Ground-state energy of a 2:1 mixture of point ions with Z = 3 and 4 in 3 dimensions

Classical point ions of the species P and Q, with charges Z = 3 and 4, fill space in the proportions 2:1. The pair energy is Z_i Z_j/r. A rigid background of charge density −1 neutralizes them, so a formula unit takes the volume 10. Bound E₀, the infimum of the energy per formula unit P₂Q over all periodic arrangements, with any cell.

Bounds are rounded outwards (lower ones down, upper ones up). Gaps and other differences come from the printed bounds.

Spread each charge over a ball of radius a. That can only lower the repulsions, and the smeared system's field energy is nonnegative. Undoing the self-energy and the change in the background's attraction leaves −3Z²/(5a) − 2πZa²/5 per particle (Onsager, Lieb and Narnhofer). With one radius for all, the best volume is ΣZ²/ΣZ = 34/10, so a = 0.9328 and E₀ ≥ −32.804 (bounds use the unrounded a). It's better to let each cover just the background that it neutralizes, which gives −0.9Z²/a:
species | a | bound per particle | number
P | 0.89470 | −9.05332 | 2
Q | 0.98475 | −14.62308 | 1
The sum is E₀ ≥ −32.730.

Neutral crystals can coexist as thick slabs, and their energies add. The table gives Ewald energies per particle. It has the pure crystals and the best compounds tried (overall or for this composition), whose free parameters are tuned within a range.
formula | structure type | if unmixed | change | value, at most
P | bcc | – | – | −9.01236
Q | bcc | – | – | −14.55693
PQ | CsCl | −11.78465 | −0.00078 | −11.78543
PQ₂ | MoSi₂ (c/a = 3.13) | −12.70874 | −0.00019 | −12.70893
P₂Q | MoSi₂ (c/a = 3.07) | −10.86055 | −0.00028 | −10.86083
P₂Q | MgCu₂ | −10.86055 | 0.022 | −10.83904
P₂Q | AlB₂ (c/a = 0.62) | −10.86055 | 0.022 | −10.83811
P₃Q | BiF₃ | −10.39850 | 0.0074 | −10.39114
The lowest combination with the right composition is P + PQ, with E ≤ −32.5832. Here PQ is Pm-3m with a = 1.913, P at (0, 0, 0), Q at (1/2, 1/2, 1/2). This state is 0.1468 above the better smearing bound. Overlaps account (from unrounded values) for 9.0% (P–P), 21.4% (P–Q) and under 0.1% (Q–Q), and field energy for the rest.

More generally, replace each pair energy by a smooth h_ij(r) that is no larger. If the matrix of Fourier transforms ĥ_ij(k) is positive semidefinite, the sum of h over all pairs and self-pairs is a sum of squares over k, so keeping k = 0 alone gives E₀ ≥ [Σ n_i n_j ∫(h_ij − v_ij)/10 − Σ n_i h_ii(0)]/2, where n = 2, 1 and v_ij is the true pair energy. A semidefinite program takes h_ij as a Gaussian-smoothed pair energy plus a polynomial in r² times a Gaussian, and interval arithmetic verifies it. Its dual is the relaxed optimum, a set of neighbour shells (uncertified, and counted only above 0.02 neighbours) that no crystal need have. The uniform balls aren't among these functions, which is why a low degree can do worse. The table has the nearest shell of each kind of pair. Gaps are relative to the size of the upper bound.
method | P around P | Q around P | Q around Q | lower bound | gap | seconds (per Gaussian width)
one radius | – | – | – | −32.804 | 0.68% | –
own radii | – | – | – | −32.730 | 0.45% | –
degree 3 | 11.5 at 1.67 | 3.32 at 1.77 | 10.3 at 1.88 | −32.769 | 0.57% | 0.5
degree 7 | 9.61 at 1.65 | 3.58 at 1.73 | 7.17 at 1.82 | −32.6792 | 0.29% | 0.9
degree 15 | 7.02 at 1.64 | 5.74 at 1.73 | 3.17 at 1.82 | −32.6704 | 0.27% | 1.7
degree 25 | 6.91 at 1.64 | 5.84 at 1.73 | 2.99 at 1.82 | −32.6700 | 0.27% | 3.9
So −32.6700 ≤ E₀ ≤ −32.5832. For comparison, P has 8 P around P at 1.57; PQ has 6 P around P at 1.91, 8 Q around P at 1.66 and 6 Q around Q at 1.91.

Do the species mix? For one species with Z = 1 at density 1, the same method proves an energy ε of at least −1.4481065 per particle. By scaling, a fully separated state, whatever its crystals, has E ≥ Σ n Z^(5/3) ε ≥ −32.6691, and the pure crystals above give E ≤ −32.5816. No trial state here is below −32.6691, so the bounds only show that mixing saves at most 0.0884 per formula unit.